How small can Cf²⁺ be?

The californium ion Cf²⁺ has 96 electrons and a fixed nucleus, with H = Σᵢ(−½∇ᵢ² − 98/rᵢ) + W (continuum, nonrelativistic, atomic units), where W sums 1/rᵢⱼ over 4560 pairs. What do bounds on energies prove about ⟨Σrᵢ⟩, ⟨Σrᵢ²⟩ and ⟨Σ1/rᵢ²⟩ in an exact ground state, of energy E?

Bounds are rounded outwards (lower ones down, upper ones up), as are the two percentages that pin ⟨Σ1/rᵢ²⟩. The gap and percentages come from the printed numbers.

The Hartree–Fock determinant [Rn] 5f¹⁰ ⁵I gives E ≤ −29816. So for an observable A and any number t, a lower bound L on H + tA gives, in the ground state, t⟨A⟩ ≥ L − E ≥ L + 29816. Smearing the 96 electrons to Gaussians of width s lowers their repulsion, and their difference from a screening charge (charges q shaped like exp(−r²/a²)) has a positive Coulomb energy. Dropping that square gives Onsager's inequality W ≥ Σᵢu(rᵢ) − D, with u(r) = maxₛ[Σq erf(r/√(a² + s²))/r − 1/(√(2π)s)] and D = ΣΣqq′/√(π(a² + a′²)). That leaves independent electrons, whose lowest levels we add up. At t = 0, (q, a) = (3.9, 0.022), (15, 0.08), (38.2, 0.24), (37.5, 0.8) gives D ≤ 11504.56 (the unrounded sum of self-energies near 276, 1122, 2426, 701 and cross terms near 796, 698, 206, 2556, 789, 1935). At a few radii, with one term for each Gaussian and the smeared electron's self-energy last, adding the terms as rounded:

r | best s | u(r) | screened charge 98 − ru
0.01 | 0.011 | 170 + 209 + 179 + 53 − 36 = 575 | 92.3
0.03 | 0.016 | 115 + 198 + 178 + 53 − 25 = 519 | 82.4
0.1 | 0.035 | 39.0 + 134.2 + 168.1 + 52.6 − 11.4 = 382.5 | 59.8
0.3 | 0.082 | 13.0 + 50.0 + 115.3 + 50.3 − 4.9 = 223.7 | 30.9
1 | 0.28 | 3.90 + 15.00 + 38.20 + 33.93 − 1.42 = 89.61 | 8.4
3 | 1.2 | 1.30 + 5.00 + 12.73 + 12.46 − 0.33 = 31.16 | 4.5

Lower bounds on the filled levels of −½∇² − 98/r + u are 1s² −4242.93, 2s² −751.38, 2p⁶ −730.52, 3s² −195.51, 3p⁶ −184.70, 3d¹⁰ −164.04, 4s² −52.26, 4p⁶ −47.06, 4d¹⁰ −37.19, 4f¹⁴ −23.34, 5s² −12.37, 5p⁶ −10.22, 5d¹⁰ −6.35, 6s² −2.52, 6p⁶ −1.96, 5f¹⁰ −1.72, so E ≥ −18780.46 − 11504.56 ≥ −30286. That gap, 470 or 1.6% of the upper bound's size, gets divided by t, so t can't be small, while a large t distorts the atom.

The virial theorem puts the kinetic energy at T ≤ 30286. Hardy's inequality gives ⟨Σ1/rᵢ²⟩ ≤ 8T ≤ 242288. Filling oscillator shells, 2 × 1.5 + 6 × 2.5 + 12 × 3.5 + 20 × 4.5 + 30 × 5.5 + 26 × 6.5 = 484, gives ⟨Σrᵢ²⟩ ≥ 484²/2T ≥ 3.8. Filling hydrogenic ones gives ⟨Σ1/rᵢ⟩ ≤ 2√((2/2 + 8/8 + 18/18 + 32/32 + 36/50)T) ≤ 757, so ⟨Σrᵢ⟩ ≥ 96²/757 ≥ 12.1. Adding tA to the one-electron potential, and refitting the screening, gives, around the best t:

A | t | L | ⟨A⟩
Σ1/rᵢ² | −0.02 | −31412 | ≤ 79800
Σ1/rᵢ² | −0.05 | −33607 | ≤ 75820
Σ1/rᵢ² | −0.1 | −40786 | ≤ 109700
Σ1/rᵢ² | 0.03 | −28909 | ≥ 30233
Σ1/rᵢ² | 0.07 | −27456 | ≥ 33714
Σ1/rᵢ² | 0.15 | −25308 | ≥ 30053
Σrᵢ | 50 | −28377 | ≥ 28.7
Σrᵢ | 100 | −26763 | ≥ 30.5
Σrᵢ | 200 | −23858 | ≥ 29.7
Σrᵢ² | 50 | −29193 | ≥ 12.4
Σrᵢ² | 100 | −28433 | ≥ 13.8
Σrᵢ² | 200 | −27186 | ≥ 13.1

With the term 100r², (q, a) = (2.4, 0.017), (9.1, 0.055), (25, 0.15), (59.4, 0.4) gives D ≤ 14235.26 and, per electron, the lower bounds 1s² −4194.69, 2s² −706.05, 2p⁶ −684.88, 3s² −153.15, 3p⁶ −142.20, 3d¹⁰ −121.09, 4s² −10.40, 4p⁶ −5.19, 4d¹⁰ 4.67, 4f¹⁴ 18.29, 5s² 41.58, 5p⁶ 44.19, 5d¹⁰ 48.90, 5f¹⁴ 54.55, 5g⁴ 57.92, so H + tA ≥ −14197.66 − 14235.26 ≥ −28433. Hence ⟨Σrᵢ²⟩ ≥ (−28433 + 29816)/100 ≥ 13.8. Compared with t = 0, this filling has 4 more in 5f and 4 more in 5g, with 2 fewer in 6s and 6 fewer in 6p.

With the term 100r, (q, a) = (2.3, 0.017), (9.9, 0.056), (27.4, 0.16), (56, 0.41) gives D ≤ 14232.20 and, per electron, the lower bounds 1s² −4193.43, 2s² −698.92, 2p⁶ −678.65, 3s² −139.61, 3p⁶ −129.22, 3d¹⁰ −109.32, 4s² 9.83, 4p⁶ 14.88, 4d¹⁰ 24.40, 4f¹⁴ 37.40, 5s² 62.90, 5p⁶ 65.40, 5d¹⁰ 69.96, 5f¹⁴ 75.60, 5g⁴ 80.30, so H + tA ≥ −12530.40 − 14232.20 ≥ −26763. Hence ⟨Σrᵢ⟩ ≥ (−26763 + 29816)/100 ≥ 30.5.

The term −0.05/r² lowers the effective l of s states to √(¼ − 0.1) − ½ = −0.11. Then (q, a) = (3.4, 0.018), (15.3, 0.074), (38.6, 0.24), (36.8, 0.78) gives D ≤ 11682.90 and, per electron, the lower bounds 1s² −5512.57, 2s² −879.29, 2p⁶ −760.72, 3s² −224.65, 3p⁶ −191.36, 3d¹⁰ −166.61, 4s² −60.02, 4p⁶ −48.56, 4d¹⁰ −37.59, 4f¹⁴ −23.43, 5s² −14.56, 5p⁶ −10.67, 5d¹⁰ −6.52, 6s² −3.13, 6p⁶ −2.24, 5f¹⁰ −1.88, so H + tA ≥ −21923.76 − 11682.90 ≥ −33607. Hence ⟨Σ1/rᵢ²⟩ ≤ (−33607 + 29816)/(−0.05) ≤ 75820.

For comparison, per electron in the determinant's (not canonical) orbitals:

subshell | ⟨1/r²⟩ | ⟨r⟩ | ⟨r²⟩
1s | 19026 | 0.0154 | 0.000318
2s | 2169 | 0.0643 | 0.00485
2p | 725 | 0.0542 | 0.00355
3s | 515 | 0.159 | 0.0289
3p | 173 | 0.151 | 0.0263
3d | 102 | 0.130 | 0.0198
4s | 144 | 0.336 | 0.127
4p | 48.2 | 0.334 | 0.126
4d | 27.3 | 0.328 | 0.123
4f | 17.1 | 0.310 | 0.112
5s | 38.6 | 0.683 | 0.520
5p | 12.6 | 0.708 | 0.562
5d | 6.34 | 0.780 | 0.689
5f | 2.59 | 1.06 | 1.34
6s | 6.48 | 1.59 | 2.80
6p | 1.90 | 1.78 | 3.54
sum over all 96 | 51184 | 51.2 | 55.8

So ⟨Σ1/rᵢ²⟩, of which 1s supplies 74%, is pinned between 65% and 149% of the determinant's value. The bound on ⟨Σrᵢ⟩ reaches 60% (from T alone, 24%), and that on ⟨Σrᵢ²⟩, of which 6p supplies 38%, reaches 25% (from T alone, 6.8%). Neither gets an upper bound, since for t < 0 the energy is unbounded below.